Bazley's bounds for two electrons on a 3-sphere, with screened Coulomb repulsion

Two electrons on the surface of a 3-sphere in ℝ⁴ have H = −½(∇₁² + ∇₂²) + V, with V = 30/(r + r³) along the chord r, for unit radius. E is the lowest level of symmetry ¹D°, whose states are functions of r times (x₁y₂ − x₂y₁)(z₁ − z₂) + (x₁z₂ − x₂z₁)(y₁ − y₂).

Bounds are rounded outwards (lower ones down, upper ones up). Gaps come from the printed numbers.

Write the state as f(r) times the free state with orbital momenta 1 and 2. On f, H = 11/2 + K + V, and means ⟨…⟩ have the weight r⁶(4 − r²)^(3/2) on [0, 2]. Here Krᵏ = ¼k(k + 10) rᵏ − k(k + 5) rᵏ⁻², so Kr² = −14 + 6r² and Kr⁴ = −36r² + 14r⁴. ⟨Krᵏ⟩ = 0 and ⟨r⟩ = μ = (16384/3465)/π ≈ 1.505105 give ⟨r²⟩ = 7/3, ⟨r³⟩ = (32/13)μ, ⟨r⁴⟩ = 6, ⟨r⁵⟩ = (256/39)μ, ⟨r⁶⟩ = 33/2, ⟨r⁷⟩ = (4096/221)μ, ⟨r⁸⟩ = 143/3, ⟨r⁹⟩ = (229376/4199)μ and ⟨r¹¹⟩ = (2097152/12597)μ.

K has eigenfunctions f₀ = 1, f₁ = 1 − (3/7)r² and f₂ = 1 − r² + (2/9)r⁴, at 0, 6 and 14, and ⟨f₁²⟩ = ⟨1 − (6/7)r² + (9/49)r⁴⟩ = 1 − 2 + 54/49 = 5/49 and ⟨f₂²⟩ = ⟨1 − 2r² + (13/9)r⁴ − (4/9)r⁶ + (4/81)r⁸⟩ = 1 − 14/3 + 26/3 − 22/3 + 572/243 = 5/243. If P projects on the first n, Schwarz's inequality gives Bazley's V ≥ P(PV⁻¹P)⁻¹P. K plus this smaller operator is an n × n matrix with all other levels untouched, so its levels are lower bounds. V⁻¹ = (r + r³)/30 needs
⟨f₀|r + r³|f₀⟩ = ⟨r + r³⟩ = μ + (32/13)μ = (45/13)μ
⟨f₀|r + r³|f₁⟩ = ⟨r + (4/7)r³ − (3/7)r⁵⟩ = μ + (128/91)μ − (256/91)μ = −(37/91)μ
⟨f₁|r + r³|f₁⟩ = ⟨r + (1/7)r³ − (33/49)r⁵ + (9/49)r⁷⟩ = μ + (32/91)μ − (2816/637)μ + (36864/10829)μ = (3629/10829)μ
⟨f₀|r + r³|f₂⟩ = ⟨r − (7/9)r⁵ + (2/9)r⁷⟩ = μ − (1792/351)μ + (8192/1989)μ = (79/5967)μ
⟨f₁|r + r³|f₂⟩ = ⟨r − (3/7)r³ − (7/9)r⁵ + (5/9)r⁷ − (2/21)r⁹⟩ = μ − (96/91)μ − (1792/351)μ + (20480/1989)μ − (65536/12597)μ = −(52565/793611)μ
⟨f₂|r + r³|f₂⟩ = ⟨r − r³ − (5/9)r⁵ + r⁷ − (32/81)r⁹ + (4/81)r¹¹⟩ = (67493/1020357)μ.
Normalized, V⁻¹ ≈ [[0.1737, −0.06386, 0.004631], [−0.06386, 0.1648, −0.07252], [0.004631, −0.07252, 0.1613]], which is inverted before rounding.
n = 1 gives the level 30/((45/13)μ) ≈ 5.758 < 6, so E − 11/2 ≥ 5.758.
For n = 2, inverting and adding K gives [[6.7152, 2.6026], [2.6026, 13.0779]], with lowest eigenvalue 9.89655 − √(3.18135² + 2.6026²) ≈ 5.786 < 14, so E − 11/2 ≥ 5.786.
For n = 3, inverting and adding K gives [[6.913, 3.231, 1.255], [3.231, 15.077, 3.989], [1.255, 3.989, 21.958]], with lowest eigenvalue 5.788 < 24, so E − 11/2 ≥ 5.787.

Rayleigh–Ritz in the same functions gives upper bounds. Here are the bounds on E − 11/2, with gaps relative to V's shift of this level, about 5.79.
n | lower | upper | gap
1 | 5.758 | 6.984 | 21%
2 | 5.7862 | 5.7902 | 0.069%
4 | 5.787903 | 5.787952 | 0.00085%
8 | 5.787936902 | 5.787936936 | 5.9×10⁻⁷%
16 | 5.7879369210 | 5.7879369241 | 5.4×10⁻⁸%
Even functions miss the cusp f′(0)/f(0) = 5. Altogether 11.2879369210 ≤ E ≤ 11.2879369241.